Ground-state bootstrap of a soft mode with two components

On the whole of ℝ², with ħ = 1, H = ½(p_x² + p_y²) + V and
  V = −2(x² + y²) − 0.1(x² + y²)² − 2x²y² + 0.5(x² + y²)³ + x.
Bound the ground energy E₀ on both sides.

Bounds, including derived ones, are rounded outwards (lower ones down, upper ones up). Widths, growth factors and percentages come from the printed numbers, and keep two significant digits.

Expanded, V = 0.5x⁶ + 1.5x⁴y² + 1.5x²y⁴ + 0.5y⁶ − 0.1x⁴ − 2.2x²y² − 0.1y⁴ − 2x² − 2y² + x. The ground state is invariant under y → −y. The partial derivatives of V are
  V_x = 3x⁵ + 6x³y² + 3xy⁴ − 0.4x³ − 4.4xy² − 4x + 1
  V_y = 3x⁴y + 6x²y³ + 3y⁵ − 4.4x²y − 0.4y³ − 4y
Stationarity, ⟨[H, O]⟩ = 0, gives
  O = xp_x: ⟨p_x²⟩ = 3⟨x⁶⟩ + 6⟨x⁴y²⟩ + 3⟨x²y⁴⟩ − 0.4⟨x⁴⟩ − 4.4⟨x²y²⟩ − 4⟨x²⟩ + ⟨x⟩
  O = yp_y: ⟨p_y²⟩ = 3⟨x⁴y²⟩ + 6⟨x²y⁴⟩ + 3⟨y⁶⟩ − 4.4⟨x²y²⟩ − 0.4⟨y⁴⟩ − 4⟨y²⟩
  O = p_x: 3⟨x⁵⟩ + 6⟨x³y²⟩ + 3⟨xy⁴⟩ − 0.4⟨x³⟩ − 4.4⟨xy²⟩ − 4⟨x⟩ + 1 = 0
So E₀ = ⟨ε⟩, with ε = 2x⁶ + 6x⁴y² + 6x²y⁴ + 2y⁶ − 0.3x⁴ − 6.6x²y² − 0.3y⁴ − 4x² − 4y² + 1.5x.

Every state has ⟨O†O⟩ ≥ 0, and the ground state also has ⟨O†[H, O]⟩ ≥ 0, as O cannot lower its energy. For O = ∂_x + W, with a polynomial W, these are ⟨P⟩ ≥ 0 and ⟨N⟩ ≥ 0, where
  P = xV_x + W² − W_x, N = ½V_xx − 2WV_x + 0.5|∇W|², and likewise in the other variables.

From below:
  O = ∂_x + 0.78 − 0.78x − 0.82x² + 0.07y² + 0.79x³ + 1.1xy²: P₁ = 3.6241x⁶ + 7.738x⁴y² + 4.21x²y⁴ − 1.2956x⁵ − 1.6934x³y² + 0.154xy⁴ − 0.96x⁴ − 6.2308x²y² + 0.0049y⁴ + 2.5116x³ + 1.6068xy² − 7.0408x² − 0.9908y² + 1.4232x + 1.3884
  O = ∂_y − 0.14y − 0.21xy + 0.22x²y + 0.98y³: P₂ = 3.0484x⁴y² + 6.4312x²y⁴ + 3.9604y⁶ − 0.0924x³y² − 0.4116xy⁴ − 4.4175x²y² − 0.6744y⁴ + 0.0588xy² − 0.22x² − 6.9204y² + 0.21x + 0.14
  ε − 0.5P₁ − 0.5P₂ = 0.18795x⁶ + 0.6068x⁴y² + 0.6794x²y⁴ + 0.0198y⁶ + 0.6478x⁵ + 0.8929x³y² + 0.1288xy⁴ + 0.18x⁴ − 1.27585x²y² + 0.03475y⁴ − 1.2558x³ − 0.8328xy² − 0.3696x² − 0.0444y² + 0.6834x − 0.7642
This equals −1.12 + 0.0198y⁶ + vᵀGv, where the positive pivots of G's Gaussian elimination show that it is a sum of squares:
  v = (xy², x³, y², x², x, 1), G = [0.6794, 0.3034, 0.0644, 0.43, −0.63, −0.36; 0.3034, 0.18795, 0.01645, 0.3239, −0.29, −0.23; 0.0644, 0.01645, 0.03475, −0.007925, −0.0564, −0.0222; 0.43, 0.3239, −0.007925, 0.76, −0.3979, −0.49; −0.63, −0.29, −0.0564, −0.3979, 0.6104, 0.3417; −0.36, −0.23, −0.0222, −0.49, 0.3417, 0.3558], pivots ≈ 0.68, 0.052, 0.026, 0.14, 0.021, 0.0090
Hence E₀ ≥ −1.12.

Give weight 1 to x and y and weight 3 to each momentum. Both conditions, for all O up to a total weight, and stationarity, for products of two such O, form a semidefinite program in the moments. Its least and greatest ⟨H⟩ bound E₀, and its duals are checked exactly. The width between the bounds is relative to the zero-point energy, E₀ − min V ≈ 2.81.

constraints | free moments | lower | upper | width | seconds
⟨V⟩ with position moments only | 15 | −3.6339 | none | — | 0.02
weight 3, without ⟨O†[H, O]⟩ ≥ 0 | 14 | −1.06 | none | — | 0.03
weight 3 (12 operators) | 19 | −1.06 | 0.76 | 0.65 | 0.06
weight 4 (21 operators) | 34 | −0.860 | −0.58 | 0.10 | 0.1
weight 5 (33 operators) | 52 | −0.8323 | −0.733 | 0.035 | 0.4
weight 6 (51 operators) | 70 | −0.82666 | −0.8233 | 0.0012 | 1
weight 7 (75 operators) | 97 | −0.8264393 | −0.8264347 | 1.6×10⁻⁶ | 3
weight 8 (105 operators) | 130 | −0.82643765 | −0.82643758 | 2.5×10⁻⁸ | 8

Trial states give E₀ ≤ −0.756 (Hartree product) and E₀ ≤ −0.82643758 (44 oscillator states a variable). The bootstrap's upper bound passes the first at weight 6.

With constraints left out at weight 6, each bound's distance from the opposite end of the best interval, [−0.82643765, −0.82643758], grows by the factor in brackets:

restriction | lower | upper
no product of two momenta | −0.82692 (×2.2) | −0.810 (×5.2)
⟨O†O⟩ only without momenta | −1.25 (×1900) | −0.24 (×190)
⟨O†O⟩ only to weight 5 | −0.8281 (×7.5) | −0.770 (×18)
no O of weight 6 acts on x | −0.8301 (×16) | −0.772 (×17)
no O of weight 6 acts on y | −0.8291 (×12) | −0.782 (×14)

The same constraints bound other means. The further columns are uncertified.

mean of | certified at weight 6 | a loose optimum at weight 3, without ⟨O†[H, O]⟩ ≥ 0 | Hartree product state
x | [−0.6574, −0.6546] | −0.42 | −0.64
x² | [0.6842, 0.6860] | 0.72 | 0.67
y² | [0.4312, 0.4341] | 0.60 | 0.40
x²y² | [0.2475, 0.2492] | 0.44 | 0.27
x⁴ | [0.8315, 0.8347] | 0.67 | 0.78
p_x² | [1.3467, 1.3515] | 1.16 | 1.35

The covariance of x² and y² is in [−0.0503, −0.0458], so they are anticorrelated. A Gaussian with variances 0.14 and 0.29, centred at (−0.76, 0), gives E₀ ≤ −0.463, above the best upper bound by 13% of the zero-point energy. The harmonic approximation min V + ½Σω, with min V ≈ −3.634 and ω ≈ 2.63, 5.19, gives 0.276, which is provably too high.